Weighted Anderson clusters for a spin-(½, ½, ½, 2, ½, 1) Heisenberg strip with six sites, one pentagon and one pendant spin per cell

Each cell n ∈ ℤ has spins aₙ, bₙ, cₙ, dₙ, fₙ and gₙ of lengths ½, ½, ½, 2, ½ and 1 (ħ = 1), and

H = Σₙ [aₙ·bₙ + aₙ·cₙ + bₙ·dₙ + cₙ·fₙ + dₙ·fₙ + fₙ·gₙ + fₙ·aₙ₊₁].

Bound the ground-state energy per cell, e, by sharing each coupling among its copies in a finite cluster, equally and then optimally.

Gaps come from the printed, rounded bounds.

If the translates of K add up to H, then e is at least K's lowest level. All bounds are verified and rounded outwards. On the consecutive sites a₁, b₁, c₁, d₁, f₁, g₁, a₂, b₂ (written a₁…b₂), equal shares give

K = (1/2) (a₁·b₁ + a₂·b₂) + a₁·c₁ + b₁·d₁ + c₁·f₁ + d₁·f₁ + f₁·g₁ + f₁·a₂.

The lowest sectors of K begin at −3.828 for total spin 0 (15 multiplets), −4.271 for 1 (40), −4.7711 for 2 (50) and −4.397 for 3 (41). So e ≥ −4.772.

The lowest multiplet has ⟨a₁·b₁⟩ = 0.02 and ⟨a₂·b₂⟩ = −0.63. To first order, moving part of a positive coupling to a copy with a higher mean raises the level. Optimizing and rounding gives

K = a₁·b₁ + a₁·c₁ + b₁·d₁ + c₁·f₁ + d₁·f₁ + f₁·g₁ + f₁·a₂.

The lowest sectors of K begin at −4.046 for total spin 1, −4.528 for 2, −4.528 for 3 and −3.993 for 4. So e ≥ −4.528. These shares leave b₂ out altogether.

Matrix-product states of bond dimension χ give e ≤ −4.085 (χ = 2), −4.371 (χ = 4), −4.378 (χ = 8) and −4.379 (χ = 16 to 48). For 10 of the 14 clusters tried, picked by their results, the table has the lower bound with equal shares, that level's total spin, and the bound with optimized shares. A gap is the distance to −4.379 as a fraction of |e| ≈ 4.379.

cluster | spins | states | equal shares | total spin | gap | optimized | gap | time
a₁…a₂ | 7 | 480 | −4.528 | 5/2 | 3.4% | −4.528 | 3.4% | 0.02 s
a₁…b₂ | 8 | 960 | −4.772 | 2 | 9.0% | −4.528 | 3.4% | 0.04 s
b₁…c₂ | 8 | 960 | −4.855 | 2 | 11% | −4.855 | 11% | 0.02 s
f₁…g₂ | 8 | 1440 | −4.671 | 3/2 | 6.7% | −4.614 | 5.4% | 0.05 s
g₁…a₃ | 8 | 1440 | −4.528 | degenerate | 3.4% | −4.528 | 3.4% | 0.02 s
c₁…d₂ | 8 | 2400 | −4.720 | 9/2 | 7.8% | −4.720 | 7.8% | 0.03 s
d₁…f₂ | 8 | 2400 | −4.584 | 5/2 | 4.7% | −4.544 | 3.8% | 0.07 s
a₁…c₂ | 9 | 1920 | −4.584 | 3/2 | 4.7% | −4.416 | 0.84% | 0.07 s
g₁…c₃ | 10 | 5760 | −4.584 | degenerate | 4.7% | −4.416 | 0.84% | 0.2 s
a₁…f₂ | 11 | 19200 | −4.588 | 3 | 4.8% | −4.410 | 0.71% | 1 s

So −4.410 ≤ e ≤ −4.379. The lower bound comes from the row a₁…f₂, by a separate certificate that is not printed. The cluster b₁…c₂, which cuts a₁·b₁, a₁·c₁ on the left and b₂·d₂, c₂·f₂ on the right, leaves an optimized gap of 0.476, which is 3.2 times the 0.149 of a₁…b₂, which cuts f₀·a₁ on the left and a₂·c₂, b₂·d₂ on the right. On a₁…c₂ optimizing gains 0.168. With the rest kept equal, reweighting aₙ·bₙ alone recovers 97% of the unrounded gain; aₙ·cₙ alone, 22% (separate gains need not add up).

On a₁…f₂, the rounded shares below, listed from left to right, prove e ≥ −4.411. This cluster's −4.410 in the table above uses the shares before rounding. At the optimum, some state of the lowest level gives all copies of a term one mean. The means are uncertified.

term | copies' means at equal shares | new shares | common mean at the optimum | trial state
aₙ·bₙ | −0.09, −0.13 | 0.87, 0.13 | −0.105 | −0.057
aₙ·cₙ | −0.73, −0.54 | 0.36, 0.64 | −0.634 | −0.658
bₙ·dₙ | −1.47, −1.47 | 0.94, 0.06 | −1.460 | −1.473
cₙ·fₙ | −0.05, −0.07 | 0.87, 0.13 | −0.095 | −0.103
dₙ·fₙ | −1.01, −1.46 | 0.98, 0.02 | −1.241 | −1.258
fₙ·gₙ | −0.78 | 1 | −0.648 | −0.644
fₙ·aₙ₊₁ | −0.30 | 1 | −0.225 | −0.188

With coupling J on fₙ·aₙ₊₁, the cluster a₁…b₂ has these rounded best shares. The upper bounds use χ ≤ 16.

J | equal-share bound | shares of aₙ·bₙ | e ≥ | e ≤
0.25 | −4.657 | 1, 0 | −4.332 | −4.292
0.5 | −4.681 | 1, 0 | −4.388 | −4.309
1.5 | −4.913 | 1, 0 | −4.706 | −4.495
2 | −5.095 | 1, 0 | −4.917 | −4.653